Young-diagram inequalities for the SU(3) chain of bow ties

For each n ∈ ℤ, the sites aₙ, bₙ, cₙ, dₙ and fₙ have three states (colours), P swaps two sites, and

H = Σₙ [−4 [P(aₙ, cₙ) + P(bₙ, cₙ) + P(cₙ, dₙ) + P(cₙ, fₙ)] + 8 [P(aₙ, bₙ) + P(dₙ, fₙ)] + P(dₙ, aₙ₊₁) + P(fₙ, bₙ₊₁)].

Bound the ground-state energy per cell, e, in exact rationals.

Bounds are rounded outwards (lower ones down, upper ones up). The gap and percentages come from the printed bounds.

Averaged over n, let x = ⟨P(aₙ, cₙ) + P(bₙ, cₙ) + P(cₙ, dₙ) + P(cₙ, fₙ)⟩/4, y = ⟨P(aₙ, bₙ) + P(dₙ, fₙ)⟩/2 and z = ⟨P(dₙ, aₙ₊₁) + P(fₙ, bₙ₊₁)⟩/2, so that e = −16x + 16y + 2z. A block here is two groups of sites, with one coupling inside each and one between them. The sum P(A) of all swaps in a group equals Σ(column − row) over the boxes of its Young diagram, which has at most three rows and is written by row lengths. The swaps across are P(A; B) = P(A ∪ B) − P(A) − P(B), and α⊗β → γ gives the diagrams of A, B and A ∪ B. A block's lowest level, averaged over its images under the lattice's symmetries, is a linear inequality on the means, and a linear program combines these.

Single bonds give x ≤ 1, y ≥ −1 and z ≥ −1, so e ≥ −16 − 16 − 2 = −34.

Blocks of three sites:
- −2P(a₁, b₁; c₁) + P(a₁, b₁) is least for [11]⊗[1] → [21], at −2(0 + 1) + (−1) = −3, tied with [2]⊗[1] → [3], so −4x + y ≥ −3 (the last optimum had −5).
Then e = 4(−4x + y) + 12y + 2z ≥ −12 − 12 − 2 = −26. An optimal point is x = 1/2, y = −1, z = −1.

Blocks of four sites:
- P(d₁, b₂; f₁, a₂) is least for [11]⊗[2] → [211], at −2 + 1 − 1 = −2, tied with [2]⊗[11] → [211] and [2]⊗[2] → [22], so y + z ≥ −1 (was −2).
Then e = 4(−4x + y) + 10y + 2(y + z) ≥ −12 − 10 − 2 = −24. An optimal point is x = 1/2, y = −1, z = 0. Such blocks of five or six gain nothing in x, y and z alone.

All two-group blocks of up to six among seven consecutive sites (ordered a₁, b₁, c₁, d₁, f₁, a₂, …), with 12 unknowns, stay at −24.

From above, take products of antisymmetrized blocks. A swap is −1 inside one, and between blocks its mean is the chance of equal colours. Periods of 1 and 2 cells were searched.
- Single sites, repeated every cell: give colour 1 to a₁, f₁ and colour 2 to b₁, c₁, d₁. Then x = (2×1 + 2×0)/4 = 1/2, y = 0 and z = 0, so e ≤ −8.
- Pairs, repeated every cell: antisymmetrize a₁b₁ in colours {1, 2} and d₁f₁ in colours {1, 3}; give colour 1 to c₁. Then x = 1/2, y = −1 and z = 1/4, so e ≤ −47/2 = −23.5.
- Up to three sites: nothing lower was found.

Numerically, weighted clusters of 9 sites certify e ≥ −24.00001 (0.2 s for the best cluster tried), and a matrix-product state of bond dimension 4 certifies e ≤ −23.99999 (0.6 s). The gap between the rational bounds −24 and −47/2 is 0.500, about 2.0% of the best upper bound's depth below the infinite-temperature energy of 2/3. The rational lower bound is within 0.00001 of e.

With coupling J on the z bonds, e = −16x + 16y + 2Jz. The inequalities above give:

J | optimal x, y, z | e ≥
0 to 6 | 1/2, −1, 0 | −24
6 to 32 | 3/4, 0, −1 | −12 − 2J